The equation of state of the Hubbard model on the honeycomb lattice

Spin-½ electrons move on an infinite two-dimensional lattice with sites A and B in each cell. Each cell's bonds, with the far end's cell offset in brackets, are A–B, B–A(1,0), B–A(0,1). Each site has three bonds.

  H = −Σ_bonds t T_ij + Σ_sites U d_i,

with T_ij = Σ_σ (c†_iσ c_jσ + h.c.), n_i = n_i↑ + n_i↓ and d_i = n_i↑ n_i↓. Here t = 1 and U = 16. Let e(n) be the ground-state energy per site at n electrons per site. What do bounds on it prove about the chemical potential, the charge gap at n = 1/2 and phase separation?

Bounds are rounded outwards (lower ones down, upper ones up), and the lines' intercepts down; a tiny safety margin can shift even round values. Percentages come from the printed numbers.

Lower bounds come from Anderson's argument. In a symmetry-averaged state equivalent terms have equal means, so one cell of H − μ Σ n_i has the same mean as any cluster operator h with the same total coefficient for each type of term. That mean is at least the lowest level of h over all particle numbers. All sites are equivalent. The coefficients are optimized on the sites A00 B00 A01 A10, and then on A01 B01 A02 B02 B10 A11 B11 A12, there with T_ij and S_i·S_j allowed on further pairs (S_i the spin at i), in 14 s a point. Sites are named by position, so B10 is site B of cell (1,0). Upper bounds are from mean-field states or strips in matrix-product states of bond dimension up to 64. The gap between the two is given relative to the energy that the upper bound gains over uncorrelated sites, filled at random so as to minimize just the on-site terms.

At n = 1/2, with sites numbered from 1 as listed, the coefficients on four sites, at μ = 0, round to
  h = −3(T_12 + T_23 + T_24)/3 + 14.58(d_1 + d_3 + d_4)/3 + 17.42 d_2 − 0.44(n_1 + n_3 + n_4)/3 + 0.44 n_2.
With 0, 1, 2, … electrons the lowest levels are about 0.00, −1.61, −2.292, −2.15, −1.05, 3.45, 8.00, 13.92, 32.00. The proved minimum gives e ≥ −2.2916/2 ≥ −1.146.

The table's other lower bounds, including all those on 8 sites, come from separate certificates that are not shown. Unless stated otherwise, what follows uses the better lower bound in each row. Each certificate holds at every density, as a line of slope μ below e(n).
n | lower bound, 4 sites | lower bound, 8 sites | upper bound | uncorrelated sites | gap | the better bound's line
1/4 | −0.751 | −0.683 | −0.553 | 0 | 24% | −0.131 − 2.211n
1/2 | −1.146 | −0.937 | −0.787 | 0 | 19% | −0.696 − 0.483n
3/4 | −0.955 | −0.836 | −0.632 | 0 | 32% | −1.747 + 1.214n
1 | −0.303 | −0.260 | −0.203 | 0 | 28% | −8.261 + 8.001n
5/4 | 3.045 | 3.164 | 3.368 | 4.000 | 32% | −15.35 + 14.811n
Exactly, e(0) = 0 and e(2) = 16.

Since e is convex, its slopes on either side of n lie between those of any chords to a lower and a higher density. The best chords give:
  n = 1/4: μ ≥ (−0.683 − 0)/0.25 ≥ −2.74 and μ ≤ (−0.787 + 0.683)/0.25 ≤ −0.41
  n = 1/2: μ ≥ (−0.937 + 0.553)/0.25 ≥ −1.54 and μ ≤ (−0.632 + 0.937)/0.25 ≤ 1.22
  n = 3/4: μ ≥ (−0.836 + 0.787)/0.25 ≥ −0.20 and μ ≤ (−0.203 + 0.836)/0.25 ≤ 2.54
  n = 1: μ ≥ (−0.260 + 0.632)/0.25 ≥ 1.48 and μ ≤ (3.368 + 0.260)/0.25 ≤ 14.52
  n = 5/4: μ ≥ (3.164 + 0.203)/0.25 ≥ 13.46 and μ ≤ (16 − 3.164)/0.75 ≤ 17.12
The charge gap at n = 1/2, the jump of the slope, is at most 1.22 + 1.54 = 2.76. Chords cannot show that it is positive.

If two densities coexist, e is linear between them. That rules out these pairs, and any that enclose them:
  0 and 1/2: mixed with weights 1/2 and 1/2, they have energy at least −0.469, but e(1/4) ≤ −0.553;
  1/4 and 3/4: mixed with weights 1/2 and 1/2, they have energy at least −0.760, but e(1/2) ≤ −0.787;
  1/2 and 1: mixed with weights 1/2 and 1/2, they have energy at least −0.599, but e(3/4) ≤ −0.632;
  3/4 and 5/4: mixed with weights 1/2 and 1/2, they have energy at least 1.164, but e(1) ≤ −0.203;
  1 and 2: mixed with weights 3/4 and 1/4, they have energy at least 3.805, but e(5/4) ≤ 3.368.

At a given μ the density minimizes e − μn. A line a + sn and a trial value Φ of e − μn then require a + (s − μ)n ≤ Φ.
  At μ = 1 the state with n = 3/4 reaches −1.382, so n ≥ (−1.382 + 0.696)/(−0.483 − 1) ≥ 0.46 and n ≤ (−1.382 + 8.261)/(8.001 − 1) ≤ 0.99.
  At μ = 4.5 the state with n = 1 reaches −4.703, so n ≥ (−4.703 + 1.747)/(1.214 − 4.5) ≥ 0.89 and n ≤ (−4.703 + 8.261)/(8.001 − 4.5) ≤ 1.02.
  At μ = 8 the state with n = 1 reaches −8.203, so n ≥ (−8.203 + 1.747)/(1.214 − 8) ≥ 0.95 and n ≤ (−8.203 + 15.350)/(14.811 − 8) ≤ 1.05.
  At μ = 11.5 the state with n = 1 reaches −11.703, so n ≥ (−11.703 + 8.261)/(8.001 − 11.5) ≥ 0.98 and n ≤ (−11.703 + 15.350)/(14.811 − 11.5) ≤ 1.11.